Forces and potentials from energy bounds for ¹A₁, ³B₂ and ¹B₂ in Li₂⁴⁺ beside a charge −1 (equilateral triangle, R = 1.25 bohr)

Two electrons move in the continuum around fixed point charges: Li(1), Li(2) and X form an equilateral triangle of side R, where R = 1.25. In atomic units Ĥ = h₁ + h₂ + 1/r₁₂, with h = −∇²/2 − 3/r_Li(1) − 3/r_Li(2) + 1/r_X. Energies omit the Coulomb energy among the centres, −2·3/1.25 + 9/1.25 = 2.4. The point group is C2v, with Li(1) at (0, 0.63, −0.15), Li(2) at (0, −0.63, −0.15) and X at (0, 0, 0.93). In each of the sectors ¹A₁ (totally symmetric), ³B₂ (transforming like y) and ¹B₂, the levels are E₀ ≤ E₁ ≤ …, with each multiplet counted once. What does an enclosure of E₀ prove about the exact state?

Bounds are rounded outwards (lower ones and ρ down, upper ones up), and the factor 2λ + 2c − s is rounded up. Relative widths come from the printed numbers.

Certified lower bounds on the levels of h include −6.557 (1a₁), −5.522 (1b₂), −2.487 (2a₁), −1.771 (2b₂) and −1.477 (3b₂). Their sums bound the levels of Ĥ, as the repulsion is positive. Bazley's projection, 1/r₁₂ ≥ (Q r₁₂ Q)⁻¹ with Q spanned by the pairs of 36 orbitals, restores part of it:

sector | some low configurations without repulsion | Bazley's E₀ ≥ | Bazley's E₁ ≥
¹A₁ | (1a₁)² −13.114, (1b₂)² −11.044, 1a₁ 2a₁ −9.044 | −11.934 | −9.771
³B₂ | 1a₁ 1b₂ −12.079, 1a₁ 2b₂ −8.328, 1a₁ 3b₂ −8.034 | −11.291 | −7.829
¹B₂ | 1a₁ 1b₂ −12.079, 1a₁ 2b₂ −8.328, 1a₁ 3b₂ −8.034 | −10.452 | −7.810

A normalized ψ of K correlated Gaussians has λ = ⟨Ĥ⟩ and r = (Ĥ − λ)ψ. Even with half its kinetic energy, h is certified to stay above −11.8. So with T the electrons' kinetic energy and any s > 0, Ĥ + c ≥ (T + s)/2 for c = 23.6 + s/2. Given ρ ≤ E₁ and μ ≥ ⟨r|(Ĥ + c)⁻¹|r⟩, the weighted Temple inequality bounds λ − E₀ by ε = μ(ρ + c)/(ρ − λ). Where Bazley's bound on E₀ is closer, ε is the distance to that. The part χ of ψ orthogonal to the exact state lies above ρ and has ⟨χ|Ĥ − E₀|χ⟩ ≤ ε, so ‖χ‖² ≤ b = ε/(ρ − λ) and ⟨χ|T|χ⟩ ≤ τ = 2ε + (2λ + 2c − s)b. By hydrogen's inequality ⟨χ|1/r|χ⟩ ≤ ‖χ‖‖∇χ‖, its 1/r₁₂ is at most √(bτ), and its Σ1/r over both electrons twice that. For an operator A ≥ 0, √⟨A⟩ obeys the triangle inequality, so the exact mean lies between the two values (√⟨ψ|A|ψ⟩ ± √⟨χ|A|χ⟩)², once the larger is divided by 1 − b. Each step is rounded outwards, with μ covering the rounding of λ, and each ± has one more unit in its last digit for the rounding of the root before it.

¹A₁ has ρ = −9.771, s = 5 and c = 26.1. Some smaller bases give:

K | λ | μ | ε | b | τ | √(T in ψ) ± √τ | exact T
32 | −11.8759 | 0.00134 | 0.0104 | 0.00495 | 0.137 | 2.795 ± 0.372 | [5.8, 10.1]
64 | −11.87644 | 0.000140 | 0.00109 | 0.000518 | 0.0144 | 2.795 ± 0.121 | [7.1, 8.6]
128 | −11.876495 | 1.54×10⁻⁵ | 0.000120 | 5.70×10⁻⁵ | 0.00158 | 2.7948 ± 0.0399 | [7.58, 8.04]

At K = 256 (82 s), λ = −11.8765007 and μ = 2.46×10⁻⁶. Rounding up, ε = 0.0000191, b = 0.0000191/2.1055007 = 9.08×10⁻⁶, τ = 2·0.0000191 + 23.45·9.08×10⁻⁶ = 0.000252 and √(bτ) = 4.79×10⁻⁵.

A | mean in ψ | its root ± √(bound in χ) | exact mean | relative width
T | 7.81112 | 2.7948 ± 0.0160 | [7.72, 7.91] | 2.4%
1/r₁₂ | 1.083647 | 1.04098 ± 0.00694 | [1.069, 1.099] | 2.8%
Σ1/r_Li(1) | 3.730407 | 1.93143 ± 0.00980 | [3.692, 3.769] | 2.1%
Σ1/r_X | 1.611171 | 1.26932 ± 0.00980 | [1.586, 1.637] | 3.2%

³B₂ has ρ = −7.829, s = 5 and c = 26.1. Some smaller bases give:

K | λ | μ | ε | b | τ | √(T in ψ) ± √τ | exact T
16 | −11.2703 | 0.00471 | 0.0207 | 0.00602 | 0.190 | 3.106 ± 0.437 | [7.1, 12.7]
32 | −11.27204 | 0.000581 | 0.00309 | 0.000898 | 0.0284 | 3.105 ± 0.170 | [8.6, 10.8]
64 | −11.272251 | 5.14×10⁻⁵ | 0.000273 | 7.93×10⁻⁵ | 0.00251 | 3.1052 ± 0.0502 | [9.33, 9.96]

At K = 128 (24 s), λ = −11.2722680 and μ = 6.12×10⁻⁶. Rounding up, ε = 0.0000325, b = 0.0000325/3.4432680 = 9.44×10⁻⁶, τ = 2·0.0000325 + 24.66·9.44×10⁻⁶ = 0.000298 and √(bτ) = 5.31×10⁻⁵.

A | mean in ψ | its root ± √(bound in χ) | exact mean | relative width
T | 9.64215 | 3.1052 ± 0.0174 | [9.53, 9.76] | 2.4%
1/r₁₂ | 0.785027 | 0.88602 ± 0.00730 | [0.772, 0.799] | 3.4%
Σ1/r_Li(1) | 3.87836 | 1.9694 ± 0.0105 | [3.837, 3.921] | 2.2%
Σ1/r_X | 1.57070 | 1.2533 ± 0.0105 | [1.544, 1.598] | 3.4%

¹B₂ has ρ = −7.81, s = 5 and c = 26.1. Some smaller bases give:

K | λ | μ | ε | b | τ | √(T in ψ) ± √τ | exact T
32 | −10.2805 | 0.00148 | 0.0110 | 0.00446 | 0.141 | 2.872 ± 0.377 | [6.2, 10.7]
64 | −10.28111 | 0.000161 | 0.00120 | 0.000486 | 0.0154 | 2.872 ± 0.126 | [7.5, 9.0]
128 | −10.281169 | 1.90×10⁻⁵ | 0.000141 | 5.71×10⁻⁵ | 0.00181 | 2.8716 ± 0.0427 | [8.00, 8.50]

At K = 256 (83 s), λ = −10.2811754 and μ = 3.13×10⁻⁶. Rounding up, ε = 0.0000232, b = 0.0000232/2.4711754 = 9.39×10⁻⁶, τ = 2·0.0000232 + 26.64·9.39×10⁻⁶ = 0.000297 and √(bτ) = 5.29×10⁻⁵.

A | mean in ψ | its root ± √(bound in χ) | exact mean | relative width
T | 8.24622 | 2.8716 ± 0.0174 | [8.14, 8.35] | 2.5%
1/r₁₂ | 1.647804 | 1.28367 ± 0.00729 | [1.629, 1.667] | 2.3%
Σ1/r_Li(1) | 3.62341 | 1.9035 ± 0.0104 | [3.583, 3.664] | 2.2%
Σ1/r_X | 1.56526 | 1.2511 ± 0.0104 | [1.539, 1.592] | 3.4%

The total energy E is E₀ ∈ [λ − ε, λ] plus the centres' own 2.4. The virial theorem gives the force on a uniform stretch, −R dE/dR = E + ⟨T⟩:

state | E | E + ⟨T⟩ | dE/dR | the frame tends to
¹A₁ | [−9.4766, −9.4765] | [−1.7566, −1.5665] | [1.25, 1.41] | shrink
³B₂ | [−8.8724, −8.8722] | [0.6576, 0.8878] | [−0.72, −0.52] | expand
¹B₂ | [−7.8812, −7.8811] | [0.2588, 0.4689] | [−0.38, −0.20] | expand

The exact means are ordered (with overlapping ones in braces) as follows.
T: ¹A₁ < ¹B₂ < ³B₂
1/r₁₂: ³B₂ < ¹A₁ < ¹B₂
Σ1/r_Li(1): ¹B₂ < ¹A₁ < ³B₂
Σ1/r_X: {¹B₂, ³B₂, ¹A₁}